Ternary alloy on the fcc lattice: how to share the energy among clusters

The infinite fcc lattice consists of the integer points (x, y, z) with x + y + z even, with metric R² = x² + y² + z². Each site holds an atom X, Y or Z. An X or Y has the energy −μ, and a pair of them has V, labelled by its symmetry class and species. Z has no energy.

class | R² | example | pairs per site
1 | 2 | (0,0,0) to (1,1,0) | 6

Bound the ground-state energy per site, E₀, for (V₁_XX, V₁_YY, V₁_XY, μ_X, μ_Y) = (4, 4, −1, 4, 17), (6, 5, 2, 26, 14) and (3, 1, 2, 1, 8).

With θ and P the fractions of sites and of ordered pairs that hold those species, the energy per site is E = 6V₁_XX P₁_XX + 6V₁_YY P₁_YY + 12V₁_XY P₁_XY − μ_X θ_X − μ_Y θ_Y. If a cluster's energy ε averages to E over its symmetry images, then E₀ ≥ min ε. Equal shares divide each coefficient by the number of such terms in the cluster. Optimized shares, from a linear program, move weight between terms that are congruent under the lattice's symmetries. Consistent marginals also allow differences of congruent products that are not in H, which average to zero too. Every bound is checked exactly on all states. The clusters need not be nested, and a site's letter also stands for its value.

sites | cluster | terms in θ_X, θ_Y, P₁_XX, P₁_YY, P₁_XY | states up to symmetry
4 | a (0,0,0), b (1,1,0), c (1,0,1), d (0,1,1) | 4, 4, 6, 6, 12 | 15
6 | a (1,0,−1), b (1,−1,0), c (0,0,0), d (2,0,0), e (1,1,0), f (1,0,1) | 6, 6, 12, 12, 24 | 56
7 | a (0,1,−1), b (1,2,−1), c (0,0,0), d (1,1,0), e (2,2,0), f (1,0,1), g (2,1,1) | 7, 7, 12, 12, 24 | 276
8 | a (0,0,0), b (2,0,0), c (0,2,0), d (2,2,0), e (1,0,1), f (0,1,1), g (2,1,1), k (1,2,1) | 8, 8, 12, 12, 24 | 954

The 4-site cluster can be checked by hand. The table below lists its states up to symmetry, with their sums of the terms in θ_X, θ_Y, P₁_XX, P₁_YY, P₁_XY, and their energies.
For (4, 4, −1, 4, 17), equal shares for (θ_X, θ_Y, P₁_XX, P₁_YY, P₁_XY) are (−1, −17/4, 4, 4, −1), which gives ε₁ ≥ −15/2.
For (6, 5, 2, 26, 14), equal shares are (−13/2, −7/2, 6, 5, 2), which gives ε₂ ≥ −8.
For (3, 1, 2, 1, 8), equal shares are (−1/4, −2, 3, 1, 2), which gives ε₃ ≥ −3.

abcd | sums of its terms | 4ε₁ | 2ε₂ | 4ε₃
ZZZZ | 0, 0, 0, 0, 0 | 0 | 0 | 0
ZZZX | 1, 0, 0, 0, 0 | −4 | −13 | −1
ZZZY | 0, 1, 0, 0, 0 | −17 | −7 | −8
ZZXX | 2, 0, 1, 0, 0 | 8 | −14 | 10
ZZXY | 1, 1, 0, 0, 1 | −25 | −16 | −1
ZZYY | 0, 2, 0, 1, 0 | −18 | −4 | −12
ZXXX | 3, 0, 3, 0, 0 | 36 | −3 | 33
ZXXY | 2, 1, 1, 0, 2 | −17 | −13 | 18
ZXYY | 1, 2, 0, 1, 2 | −30 | −9 | 3
ZYYY | 0, 3, 0, 3, 0 | −3 | 9 | −12
XXXX | 4, 0, 6, 0, 0 | 80 | 20 | 68
XXXY | 3, 1, 3, 0, 3 | 7 | 2 | 49
XXYY | 2, 2, 1, 1, 4 | −26 | −2 | 30
XYYY | 1, 3, 0, 3, 3 | −19 | 8 | 11
YYYY | 0, 4, 0, 6, 0 | 28 | 32 | −8

For (4, 4, −1, 4, 17), take species X at (0,0,0); species Z at (1,1,0); otherwise species Y, with periods (2,0,0), (0,2,0), (0,0,2) (4-site cell). Its moments (θ_X, θ_Y, P₁_XX, P₁_YY, P₁_XY) are (1/4, 1/2, 0, 1/6, 1/6), so E₀ ≤ −15/2. The table gives a lowest state of each cluster under equal shares, and its lower bounds. Gaps, in brackets, are relative to the ordering energy (a uniformly random configuration’s energy minus this one’s), −3 + 15/2 = 9/2. Consistent marginals gain nothing over optimized shares on these clusters. An entry “same” repeats the bound to its left.

sites | lowest state | equal | optimized
4 | ZXYY | −15/2 | same
6 | ZXYYXZ | −9 (33%) | same
7 | XYYZXXY | −12 (100%) | −9 (33%)
8 | YYYYZXXZ | −23/2 (89%) | −9 (33%)

So E₀ = −15/2. On 7 sites equal shares pick XYYZXXY, which, averaged over the cluster's symmetries, gives ⟨dʸ⟩ = 0 but ⟨aʸ⟩ = 1/2 (aˣ is 1 if a holds X, and otherwise 0), although these are congruent.

For (6, 5, 2, 26, 14), take species Y at (0,0,0); species X at (0,1,1); otherwise species Z, with periods (2,0,0), (0,2,0), (0,0,2) (4-site cell). Its moments are (1/4, 1/4, 0, 0, 1/12), so E₀ ≤ −8. Gaps, in brackets, are relative to the ordering energy, −10/3 + 8 = 14/3. Consistent marginals gain nothing over optimized shares on these clusters.

sites | lowest state | equal | optimized
4 | ZZXY | −8 | same
6 | ZXYYXZ | −28/3 (29%) | same
7 | ZXXZZZX | −78/7 (67%) | −28/3 (29%)
8 | XXXXZZZZ | −13 (107%) | −28/3 (29%)

So E₀ = −8. On 7 sites equal shares pick ZXXZZZX, which gives ⟨dˣ⟩ = 0 but ⟨aˣ⟩ = 1/2.

For (3, 1, 2, 1, 8), take species Y where y ≡ 0 mod 2; otherwise species Z (2-site cell). Its moments are (0, 1/2, 0, 1/6, 0), so E₀ ≤ −3. Gaps, in brackets, are relative to the ordering energy, 7/3 + 3 = 16/3. Consistent marginals gain nothing over optimized shares on these clusters.

sites | lowest state | equal | optimized
4 | ZZYY | −3 | same
6 | ZYYYYZ | −10/3 (6.3%) | same
7 | YYYZYYY | −27/7 (16%) | −10/3 (6.3%)
8 | YYYYZZZZ | −4 (19%) | −10/3 (6.3%)

So E₀ = −3. On 7 sites equal shares pick YYYZYYY, which gives ⟨aʸdʸ⟩ = 0 but ⟨aʸbʸ⟩ = 1.

The linear programs for the two largest clusters took 0.1 s on 7 sites and 0.4 s on 8 sites.